LiHe₂⁶⁺ as a nearly isosceles triangle: a lower bound from the local energy, built term by term

An electron moves around these fixed nuclei, with positions (x, y, z) in bohr:
  1: charge 3 at (0, 0.24, 0)
  2: charge 2 at (−0.46, −0.4, 0)
  3: charge 2 at (0.46, −0.41, 0)
E is the ground-state energy. In atomic units, without the constant repulsion between the nuclei, H = −∇²/2 + V, where V is the sum over the nuclei of −(charge)/(distance from the nucleus). Write Δ for ∇².
A variational calculation with many Gaussians gives E ≈ −9.996 (computed). The task is to prove a lower bound without a basis set.

Terms that are alike share a coefficient, and are written as sums:
  Σ is over all the nuclei
  Σ_A is over nucleus 1
  Σ_B is over nuclei 2 and 3
  Σ_K is over the pairs (1, 2) and (1, 3), 0.79 apart
  Σ_L is over the pair (2, 3), 0.92 apart
  Σ_T is over the triple (1, 2, 3)
Inside a sum, a, b and d are the electron's distances from the first, second and third nucleus. So |∇a| = 1 and Δa = 2/a, and c = ∇a·∇b is the cosine of the angle between the directions to the two nuclei. Also r² = x² + y² + z².

The local energy of φ = exp(−S) is
  W = Hφ/φ = V + ΔS/2 − |∇S|²/2.
For any state ψ, integration by parts gives ⟨ψ|H − W|ψ⟩ = ∫|∇ψ − ψ∇φ/φ|²/2 ≥ 0, so E ≥ inf W (Barta's inequality). Here S must be finite inside the region. It may have cusps, but no kink across a surface, which would add a delta function to W. W is concave in the coefficients of S, so optimizing them is a convex problem with one constraint for each configuration, and only a few constraints are active. Adding a multiple of f to S changes W at the rate Δf/2 − ∇S·∇f. It can raise the best bound by at most its coefficient times the sum of these rates, weighted by the active constraints' Lagrange multipliers. Limits are for ε → 0⁺. Where W diverges, the constraint is that its leading coefficient is not negative, and the rates are those of that coefficient. The rates use the printed coefficients. Multipliers and optimized values are only computed. The multipliers add up to 1, apart from those where W diverges, and negligible ones are left out. “Proved” means that W ≥ the bound was verified for all configurations by interval arithmetic on boxes, with 1/r as a coordinate far away, and with each pole bounded through its coefficient. Proved bounds are rounded down, and the gaps and their percentages come from the bounds and E as printed.

Start with S = α Σ_A(a) + β Σ_B(a), a product of orbitals on all the nuclei. W's poles at the nuclei must not be negative, so α ≥ 3 and β ≥ 2. But far away all the ∇a are parallel, so |∇S|² tends to at least 49, and the best bound is only −49/2. S needs each cusp only near its own nucleus.

Each new term comes from a scan of simple ones, with additive constants sized from the variational calculation. Every candidate in turn is added, with all the coefficients roughly optimized, and one is picked by how close its bound comes to the computed E, with a penalty for a long formula. The other candidates shown are sampled afterwards, favouring those that gain, but leaving out any that beat it or nearly tie. Pairs of the candidates shown are tried too, though some may be skipped. A pair is kept only if it looks clearly better than those tried that include the term picked and have no tiny coefficient. The search also tries dropping a term that it added earlier. These tries are reported only when they are adopted.

Round 1. About 170 candidates are tried for a term γf, including these:
  f = ln(0.5 + r²), Δf = 6/(0.5 + r²) − 4r²/(0.5 + r²)².
  f = Σ_T(ln(a² + b² + d²)).
  f = Σ_K(1/(0.5 + ab)), Δf = Σ_K(−2a/(b(0.5 + ab)²) − 2b/(a(0.5 + ab)²) − 2c/(0.5 + ab)² + 2a²/(0.5 + ab)³ + 2b²/(0.5 + ab)³ + 4abc/(0.5 + ab)³).
  f = ln(2 Σ_A(exp(−2.5a)) + Σ_B(exp(−2.5a))).
  f = ln(1.5 Σ_A(exp(−6a)) + Σ_B(exp(−6a))).
  f = ln(Σ(exp(−1.5a))), for which, with m for the sum, ∇m = Σ((−1.5 exp(−1.5a))∇a), Δm = Σ((2.25 − 3/a) exp(−1.5a)) and Δf = Δm/m − |∇m|²/m².
With all the coefficients optimized again:
  f | best γ | bound
  ln(0.5 + r²) | no gain (meaning under about 1% of what is left to gain)
  Σ_T(ln(a² + b² + d²)) | no gain
  Σ_K(1/(0.5 + ab)) | −0.83 | −12.66
  ln(2 Σ_A(exp(−2.5a)) + Σ_B(exp(−2.5a))) | −0.97 | −10.36
  ln(1.5 Σ_A(exp(−6a)) + Σ_B(exp(−6a))) | −0.26 | −11.62
  ln(Σ(exp(−1.5a))) | −2.5 | −10.62
Keep ln(2 Σ_A(exp(−2.5a)) + Σ_B(exp(−2.5a))), so that S = α Σ_A(a) + β Σ_B(a) + γ ln(2 Σ_A(exp(−2.5a)) + Σ_B(exp(−2.5a))).
With γ = −0.98, β = 0.28 and α = 0.94, E ≥ −10.37 is proved, which leaves a gap of 0.37 to the computed E.
At the optimum, the active constraints are:
  (1) (−0.01, −0.35, 0.29), 0.54 from nucleus 2: multiplier 0.59
  (2) (0, 0.42, 0), 0.18 from nucleus 1: multiplier 0.31
  (3) (−0.01, −0.58, 0), 0.48 from nucleus 2: multiplier 0.1

Round 2. About 160 candidates are tried for a term δf, including these:
  f = Σ_B(ln(1 + a)), Δf = Σ_B(2/(a(1 + a)) − 1/(1 + a)²).
  f = Σ_T(1/(a + b + d)).
  f = Σ_K(ln(a + b)), Δf = Σ_K(2/(a(a + b)) + 2/(b(a + b)) − 2(1 + c)/(a + b)²).
  f = Σ_B(√(0.2 + a²)), Δf = Σ_B(3/√(0.2 + a²) − a²/((0.2 + a²)√(0.2 + a²))).
  f = Σ_B(√(0.5 + a²)), Δf = Σ_B(3/√(0.5 + a²) − a²/((0.5 + a²)√(0.5 + a²))).
With all the coefficients optimized again:
  f | rates at (1), (2), (3) | weighted sum | best δ | bound
  Σ_B(ln(1 + a)) | 0.84, −2.6, 1.1 | −0.20 | −0.25 | −10.34
  Σ_T(1/(a + b + d)) | 0.12, 1.5, 0.19 | 0.55 | 0.090 | −10.33
  Σ_K(ln(a + b)) | −1.2, −4.0, −1.8 | −2.1 | −0.081 | −10.22
  Σ_B(√(0.2 + a²)) | 2.1, −4.0, 2.4 | 0.24 | 0.14 | −10.35
  Σ_B(√(0.5 + a²)) | 1.9, −3.4, 2.1 | 0.28 | 0.17 | −10.34
Keep Σ_K(ln(a + b)), so that S = α Σ_A(a) + β Σ_B(a) + γ ln(2 Σ_A(exp(−2.5a)) + Σ_B(exp(−2.5a))) + δ Σ_K(ln(a + b)).
With δ = −0.08, γ = −1, β = 0.355 and α = 1.01, E ≥ −10.23 is proved, which leaves a gap of 0.23.
At the optimum, the active constraints are:
  (1) (−0.01, −0.27, 0.41), 0.62 from nucleus 2: multiplier 0.75
  (2) (−0.01, −0.82, 0), 0.62 from nuclei 2 and 3: multiplier 0.23
  (3) (0, 0.46, 0), 0.22 from nucleus 1: multiplier 0.02
  (4) (ε, 0.24, 0), on nucleus 1: εW → α − 2.2γ + 2.52δ − 3 (to three digits), multiplier 1.3

Round 3. About 160 candidates are tried for a term ηf, including these:
  f = ln(1.5 Σ_A(exp(−4a)) + Σ_B(exp(−4a))).
  f = Σ_A(ln(0.5 + a²)), Δf = Σ_A(6/(0.5 + a²) − 4a²/(0.5 + a²)²).
  f = 1/Σ(a), for which, with m for the sum, ∇m = Σ((1)∇a), Δm = Σ(2/a) and Δf = 2|∇m|²/m³ − Δm/m².
  f = Σ_T(ln(a + b + d)).
  f = ln(Σ(exp(−6a))), for which, with m for the sum, ∇m = Σ((−6 exp(−6a))∇a), Δm = Σ((36 − 12/a) exp(−6a)) and Δf = Δm/m − |∇m|²/m².
  f = Σ_A(ln(0.1 + a)), Δf = Σ_A(2/(a(0.1 + a)) − 1/(0.1 + a)²).
With all the coefficients optimized again:
  f | rates at (1), (2), (3), (4) | weighted sum | best η | bound
  ln(1.5 Σ_A(exp(−4a)) + Σ_B(exp(−4a))) | 5.6, 6.9, −1.9, −3.8 | 0.81 | 0.17 | −10.094
  Σ_A(ln(0.5 + a²)) | −1.4, −3.2, 2.1, 0 | −1.7 | −0.025 | −10.200
  1/Σ(a) | 0.71, 1.1, 1.6, −0.40 | 0.30 | 0.018 | −10.211
  Σ_T(ln(a + b + d)) | −0.84, −2.0, −2.7, 0.63 | −0.33 | −0.022 | −10.210
  ln(Σ(exp(−6a))) | 11, 13, −3.7, −5.9 | 3.5 | 0.030 | −10.138
  Σ_A(ln(0.1 + a)) | −2.2, −2.3, −2.7, 10 | 11 | 0.0092 | −10.190
Keep ln(1.5 Σ_A(exp(−4a)) + Σ_B(exp(−4a))), so that S = α Σ_A(a) + β Σ_B(a) + γ ln(2 Σ_A(exp(−2.5a)) + Σ_B(exp(−2.5a))) + δ Σ_K(ln(a + b)) + η ln(1.5 Σ_A(exp(−4a)) + Σ_B(exp(−4a))).
With η = 0.17, δ = −0.09, γ = −1.38, β = 0.298 and α = 0.84, E ≥ −10.097 is proved, which leaves a gap of 0.10.
At the optimum, the active constraints are:
  (1) (−0.28, −0.44, 0.41), 0.45 from nucleus 2: multiplier 0.63
  (2) (−0.01, −0.08, 0), 0.32 from nucleus 1: multiplier 0.21
  (3) (−0.01, 0.49, 0), 0.25 from nucleus 1: multiplier 0.16
  (4) (ε, 0.24, 0), on nucleus 1: εW → α − 2.2γ + 2.52δ − 3.79η − 3 (to three digits), multiplier 0.64

Round 4. About 150 candidates are tried for a term ζf, including these:
  f = ln(0.1 Σ_A(exp(−3a)) + Σ_B(exp(−3a))).
  f = ln(0.03 Σ_A(exp(−3a)) + Σ_B(exp(−3a))).
  f = Σ_L(ab/(0.5 + a + b)), Δf = Σ_L(2a/(b(0.5 + a + b)) + 2b/(a(0.5 + a + b)) + 2c/(0.5 + a + b) − 2a(2 + c)/(0.5 + a + b)² − 2b(2 + c)/(0.5 + a + b)² + 4ab(1 + c)/(0.5 + a + b)³).
  f = y²/(0.5 + r²)², Δf = 2/(0.5 + r²)² − 28y²/(0.5 + r²)³ + 24r²y²/(0.5 + r²)⁴.
  f = ln(0.03 Σ_A(exp(−4a)) + Σ_B(exp(−4a))).
With all the coefficients optimized again:
  f | rates at (1), (2), (3), (4) | weighted sum | best ζ | bound
  ln(0.1 Σ_A(exp(−3a)) + Σ_B(exp(−3a))) | 2.0, −4.1, 5.3, −1.0 | 0.61 | 0.026 | −10.087
  ln(0.03 Σ_A(exp(−3a)) + Σ_B(exp(−3a))) | 1.9, −4.8, 7.1, −0.42 | 1.1 | 0.031 | −10.073
  Σ_L(ab/(0.5 + a + b)) | −0.32, 0.84, −1.2, 0 | −0.22 | −0.19 | −10.064
  y²/(0.5 + r²)² | −0.61, 2.2, −6.6, 0 | −0.98 | −0.0028 | −10.092
  ln(0.03 Σ_A(exp(−4a)) + Σ_B(exp(−4a))) | 2.4, −4.8, 8.5, −1.1 | 1.2 | 0.014 | −10.084
Keep Σ_L(ab/(0.5 + a + b)), so that S = α Σ_A(a) + β Σ_B(a) + γ ln(2 Σ_A(exp(−2.5a)) + Σ_B(exp(−2.5a))) + δ Σ_K(ln(a + b)) + η ln(1.5 Σ_A(exp(−4a)) + Σ_B(exp(−4a))) + ζ Σ_L(ab/(0.5 + a + b)).
With ζ = −0.2, η = 0.16, δ = −0.093, γ = −1.376, β = 0.345 and α = 0.818, E ≥ −10.066 is proved, which leaves a gap of 0.070.

So far, S = 0.818 Σ_A(a) + 0.345 Σ_B(a) − 1.376 ln(2 Σ_A(exp(−2.5a)) + Σ_B(exp(−2.5a))) − 0.093 Σ_K(ln(a + b)) + 0.16 ln(1.5 Σ_A(exp(−4a)) + Σ_B(exp(−4a))) − 0.2 Σ_L(ab/(0.5 + a + b))
gives E ≥ −10.066. The gap is 0.70% of the binding energy, −E.

The search went further. Those steps are left out, as each gained little or was not proved, but they did lead to a better bound. The best one proved is E ≥ −10.062, which leaves a gap of 0.066, and comes from
  S = 0.813 Σ_A(a) + 0.345 Σ_B(a) − 1.39 ln(2 Σ_A(exp(−2.5a)) + Σ_B(exp(−2.5a))) − 0.094 Σ_K(ln(a + b)) + 0.166 ln(1.5 Σ_A(exp(−4a)) + Σ_B(exp(−4a))) − 0.2 Σ_L(ab/(0.5 + a + b)) + 0.00015 Σ_A(1/(0.05 + a²)).